Twelve quantum particles joined as two 5-cliques linked through 2 particles: bounds from springs

Twelve distinguishable particles of mass 1, except that numbers 6 and 7 have mass 10, move in the three-dimensional continuum at zero total momentum. They are bonded along 1–2, 1–3, 1–4, 1–5, 2–3, 2–4, 2–5, 3–4, 3–5, 4–5, 5–6, 6–7, 7–8, 8–9, 8–10, 8–11, 8–12, 9–10, 9–11, 9–12, 10–11, 10–12, 11–12, and H = Σpᵢ²/2mᵢ + Σ_bonds v(r), with ħ = 1. Bound the ground-state energy E for v = ln r and v = r.

Bounds are rounded outwards (lower ones down, upper ones up), and the constants in their formulas in the safe direction. Percentages come from the printed numbers.

If the kinetic energy is at least Σap², with each p conjugate to its bond, then E is at least the sum of the lowest levels e(a) of ap² + v. The naive split divides each particle's 1/2m equally among its bonds. Any springs kr²/2 on the bonds give a split that wastes nothing: if their ground state has ⟨r²⟩ = (3/2)D on a bond, then a = kD²/2 and p = Σₗ⟨rₗ·r⟩pₗ/⟨r²⟩ (optimized Hall–Post). In the tables D, a and e are rounded down in turn, and sums count each bond of a row. For k = 1 the normal modes' z = ω² solve (z − 5)⁶(10z² − 61z + 15)(10z³ − 63z² + 27z − 2) = 0, and are 0.0947, 0.257, 0.361, 5, 5, 5, 5, 5, 5, 5.84, 5.84, so Σω = ΣD ≈ 19.67.
bonds | naive a | D | a
1–2, 1–3, 1–4, 2–3, 2–4, 3–4, 9–10, 9–11, 9–12, 10–11, 10–12, 11–12 | 1/8 + 1/8 = 1/4 | 0.89442 | 0.39999
1–5, 2–5, 3–5, 4–5, 8–9, 8–10, 8–11, 8–12 | 1/8 + 1/10 = 9/40 | 0.86731 | 0.37611
5–6, 7–8 | 1/10 + 1/40 = 1/8 | 0.78593 | 0.30884
6–7 | 1/40 + 1/40 = 1/20 | 0.42316 | 0.08953

For v = ln r, scaling gives e(a) ≥ 1.04433 + (ln a)/2. The best springs obey k ∝ 1/D, solved by iteration (0.2 s) and rounded.
bond | naive e | e at k = 1 | tuned k | D | a | e
1–2 (×12) | 0.351 | 0.5861 | 0.24 | 1.81818 | 0.39669 | 0.5820
1–5 (×8) | 0.298 | 0.5553 | 0.25 | 1.73726 | 0.37725 | 0.5569
5–6 (×2) | 0.004 | 0.4568 | 0.3 | 1.44959 | 0.31519 | 0.4670
6–7 | −0.454 | −0.1623 | 1 | 0.43497 | 0.09459 | −0.1348
Summing over bonds gives E ≥ 6.150 (naive), 12.2269 (k = 1) and 12.2384 (tuned k). Parabolas α + 2.34 kr²/2 that touch v lie above it, so envelope theory gives Σα + (3/2)Σω ≤ −5.964 + 15.024 × √2.34, and E ≤ 17.019. A Gaussian with variances sD has ⟨H⟩ ≤ 3.7559/s + 11.5 ln s + 14.143, so E ≤ 12.775 at s = 0.327. Write it as exp(−ρ²/4s). Any function of this hyperradius ρ sees at most −0.45527∇² + 23 ln ρ − 25.714 in 33 dimensions, the operator that reproduces those terms, so E ≤ 12.717.
Thus 12.2384 ≤ E ≤ 12.717. Relative to ⟨T⟩ = 11.5, the three splits fall short by 57%, 4.3% and 4.2%, and the envelope misses by 37%. Tuning the springs closes 2% of the gap left at k = 1.

For v = r, scaling gives e(a) ≥ 2.3381 a^(1/3). The best springs obey k ∝ 1/√D, solved by iteration (0.1 s) and rounded.
bond | naive e | e at k = 1 | tuned k | D | a | e
1–2 (×12) | 1.472 | 1.72271 | 0.61 | 1.14332 | 0.39869 | 1.72084
1–5 (×8) | 1.422 | 1.68772 | 0.62 | 1.10252 | 0.37682 | 1.68878
5–6 (×2) | 1.169 | 1.58042 | 0.66 | 0.97094 | 0.31109 | 1.58425
6–7 | 0.861 | 1.04597 | 1 | 0.42775 | 0.09148 | 1.05350
Summing over bonds gives E ≥ 32.239 (naive), 38.38109 (k = 1) and 38.38232 (tuned k). Parabolas α + 1.35 kr²/2 that touch v lie above it, so envelope theory gives Σα + (3/2)Σω ≤ 13.558 + 23.321 × √1.35, and E ≤ 40.655. A Gaussian with variances sD has ⟨H⟩ ≤ 5.8302/s + 38.069 √s, so E ≤ 38.493 at s = 0.454. Functions of its hyperradius see at most −0.70670∇² + 6.6774 ρ in 33 dimensions, so E ≤ 38.480.
Thus 38.38232 ≤ E ≤ 38.480. Relative to the best upper bound, the three splits fall short by 16%, 0.26% and 0.25%, and the envelope misses by 5.7%. Tuning the springs closes 1% of the gap left at k = 1.